Building the Kantorovich potential of four electrons on 9 sites of a simple cubic lattice

A finite lattice model has four electrons, at most one per site. The sites are A (1,1,0), B (2,1,0), C (0,2,0), D (1,2,0), E (2,2,0), F (1,0,1), G (1,1,1), H (0,2,1), J (1,2,1). The Coulomb pair energy 36/r is rounded to w = 36, 25, 21, 18, 16, 15 at squared distances r² = 1, 2, 3, 4, 5, 6. The mean occupations are ρ = A 0.6, B 0.4, C 0.4, D 0.6, E 0.4, F 0.2, G 0.6, H 0.4, J 0.4. A plan is a mixture of configurations (lists of occupied sites) with these means, and V is the least mean repulsion of any plan. No quantum state with these occupations has less.

The pair energies are
   B  C  D  E  F  G  H  J
A 36 25 36 25 25 36 21 25
B    16 25 36 21 25 15 21
C       36 18 15 21 36 25
D          36 16 25 25 36
E             15 21 16 25
F                36 16 18
G                   25 36
H                      36

Given any potential u on the sites, call a configuration's repulsion minus its sum of u its net energy. If c is the lowest of the 126 net energies, averaging gives V ≥ c + Σ u_i ρ_i. Start from the Fermi–Amaldi potential, 3/4 of Σ_{j≠i} w_ij ρ_j, rounded: u = A 76, B 68, C 68, D 77, E 68, F 60, G 71, H 65, J 78. The lowest are BCFJ, CEFJ, with c = 116 − 68 − 68 − 60 − 78 = −158, so V ≥ −158 + 285.2 = 127.2.

If every lowest configuration has at most k electrons in a set S, but ρ(S) > k, raising u on S by δ gains δ(ρ(S) − k), until a fuller configuration ties. Each step scans many sets for an S with a large gain. It lists the configurations that are lowest, then one that ties with them soonest and its present net energy.
1. S = ADG has ρ = 1.8 but gets none from BCFJ, CEFJ. BDFH has 1 there, at 118 − 68 − 77 − 60 − 65 = −152, so δ = 6. Now u = (82, 68, 68, 83, 68, 60, 77, 65, 78), c = −158, V ≥ 138.
2. S = ADG has ρ = 1.8 but gets at most 1 from BCFJ, BDFH, CEFJ. BDGH has 2 there, at 140 − 68 − 83 − 77 − 65 = −153, so δ = 5. Now u = (87, 68, 68, 88, 68, 60, 82, 65, 78), c = −163, V ≥ 142.
3. S = ACDEGJ has ρ = 3 but gets at most 2 from BDFH, BDGH. ACEG has 4 there, at 146 − 87 − 68 − 68 − 82 = −159, so δ = 4/2 = 2. Now u = (89, 68, 70, 90, 70, 60, 84, 65, 80), c = −167, V ≥ 144.
4. S = ADGJ has ρ = 2.2 but gets 2 from ACEG, BDGH. ADFJ has 3 there, at 156 − 89 − 90 − 60 − 80 = −163, so δ = 4. Now u = (93, 68, 70, 94, 70, 60, 88, 65, 84), c = −175, V ≥ 144.8.
5. S = BCJ has ρ = 1.2 but gets 1 from ACEG, ADFJ, BDGH. ACEJ has 2 there, at 143 − 93 − 70 − 70 − 84 = −174, so δ = 1. Now u = (93, 69, 71, 94, 70, 60, 88, 65, 85), c = −176, V ≥ 145.

The lowest configurations can now be mixed into ρ, and such a plan attains the bound:
probability | configuration | repulsion | sum of u
0.4 | BDGH | 25 + 25 + 15 + 25 + 25 + 25 = 140 | 316
0.2 | ACEG | 25 + 25 + 36 + 18 + 21 + 21 = 146 | 322
0.2 | ACEJ | 25 + 25 + 25 + 18 + 25 + 25 = 143 | 319
0.2 | ADFJ | 36 + 25 + 25 + 16 + 36 + 18 = 156 | 332
Hence V = 0.4·140 + 0.2·146 + 0.2·143 + 0.2·156 = 145, which is 45.32 below the mean field, Σ_{i<j} w_ij ρ_i ρ_j = 190.32. Relative to that 45.32, the gap was 39% initially, 15% after step 1, 2.2% after step 3 and 0.44% after step 4.

Other starting points would have given:
trial potential | u, rounded | lowest | V ≥ | gap
zero | 0, 0, 0, 0, 0, 0, 0, 0, 0 | BCFJ, CEFH, CEFJ | 116 | 64%
the Hartree potential Σ_{j≠i} w_ij ρ_j | 101, 91, 90, 103, 90, 80, 95, 87, 105 | BCFJ | 130.6 | 32%
the potential of ρ less the one unit of charge nearest the site (its own first) | 87, 69, 69, 89, 69, 54, 81, 65, 83 | ACEJ | 142 | 6.6%